Frustrating spins 1 on a polyhedron of 10 triangles and 1 quadrilateral

All 8 sites have spin s = 1. H = Σ J Sᵢ·Sⱼ over 17 bonds:
J = 1 on 1–8, 2–5, 2–8, 3–5, 4–5, 4–8, 5–6, 5–7, 6–8, 7–8
J = x on 1–2, 1–4, 2–3, 2–6, 3–4, 4–7, 6–7
As x rises from 0, bound the first point x* at which the ground state's total spin changes.

Bounds are rounded outwards (lower ones down, upper ones up), and the intercepts and slopes of the states' lines are rounded up. Percentages come from the printed bounds.

Write H = A + xB. For x ≤ 0, Lieb–Mattis applies to the sublattices {1,2,3,4,6,7} and {5,8}, of spins 6×1 = 6 and 2×1 = 2, so S = 4. Let E be the lowest energy with S = 4, and F that of the other 8 sectors. Certified diagonalization (<0.1 s) gives, at x = 0:
S | multiplets | energy ≥ | slope ⟨B⟩ ≤
0 | 91 | −8.001 | −1.999
1 | 232 | −9.193 | 0.411
2 | 280 | −10.253 | 2.860
3 | 238 | −11.136 | 4.879
4 | 154 | −11.946 | 6.889
5 | 76 | −7.775 | 6.871
6 | 28 | −2.747 | 6.874
7 | 7 | 3.171 | 6.915
The one sector left out has energy ≥ 9.999.

Split B into solvable pieces, with S(…) summing spins:
  S₂·S(1,3,6) ≥ −1×(3 + 1) = −4; likewise S₄·S(1,3,7)
  S₆·S₇ ≥ −1×(1 + 1) = −2
So B ≥ −2×4 − 2 = −10. By Weyl, F ≥ −11.136 − 10x while E's state at x = 0 gives E ≤ −11.945 + 6.889x, so x* ≥ 0.809/16.889 ≥ 0.0479.

E and F are concave, so they lie above their chords and below their states' lines ⟨A⟩ + x⟨B⟩. The spin holds while one of E's lines is under F's chords, and has changed once one of F's lines is under E's chords. A coarse scan first finds the spin changed at x = 0.5, so start there.
x = 0.5: E ≥ −8.527 with line −11.9 + 6.749x, and F ≥ −9.692 (S = 2) with line −9.059 − 1.263x.
  −11.945 + 6.889x minus F's chord is −0.809 at 0 and 1.1915 at 0.5, so x* ≥ 0.5×0.809/2.0005 ≥ 0.20.
  −9.059 − 1.263x minus E's chord is 2.887 at 0 and −1.1635 at 0.5, so x* ≤ 0.5×2.887/4.0505 ≤ 0.36.
x = 0.3: E ≥ −9.886 with line −11.935 + 6.834x, and F ≥ −9.819 (S = 3) with line −10.549 + 2.437x.
  [0, 0.3] is safe: at worst, at 0.3, −9.884 < −9.819.
  −11.935 + 6.834x minus F's chord is −0.0658 at 0.3 and 1.174 at 0.5, so x* ≥ 0.3 + 0.2×0.0658/1.2398 ≥ 0.3106.
  −10.549 + 2.437x minus E's chord is 0.0681 at 0.3 and −0.8035 at 0.5, so x* ≤ 0.3 + 0.2×0.0681/0.8716 ≤ 0.3157.
x = 0.318: E ≥ −9.7627 with line −11.9341 + 6.8287x, and F ≥ −9.7747 (S = 3) with line −10.5383 + 2.4015x.
  −11.9341 + 6.8287x minus F's chord is −0.06649 at 0.3 and 0.0121266 at 0.318, so x* ≥ 0.3 + 0.018×0.06649/0.0786166 ≥ 0.3152.
  −10.5383 + 2.4015x minus E's chord is 0.06815 at 0.3 and −0.011923 at 0.318, so x* ≤ 0.3 + 0.018×0.06815/0.080073 ≤ 0.3154.

So 0.3152 ≤ x* ≤ 0.3154. The width is 0.063% of the lower end, and Weyl's bound reached 15% of that end. To first order in x, S = 3 would cross at (−11.136 + 11.946)/(6.889 − 4.879) ≈ 0.403. Classical spins start to cant near 0.310. Further diagonalization finds a ground state with S = 3 at x = 0.316; S = 2 at x = 0.5; S = 1 at x = 1; S = 0 at x = 1.5; S = 1 at x = 2, 3, 5 and 10.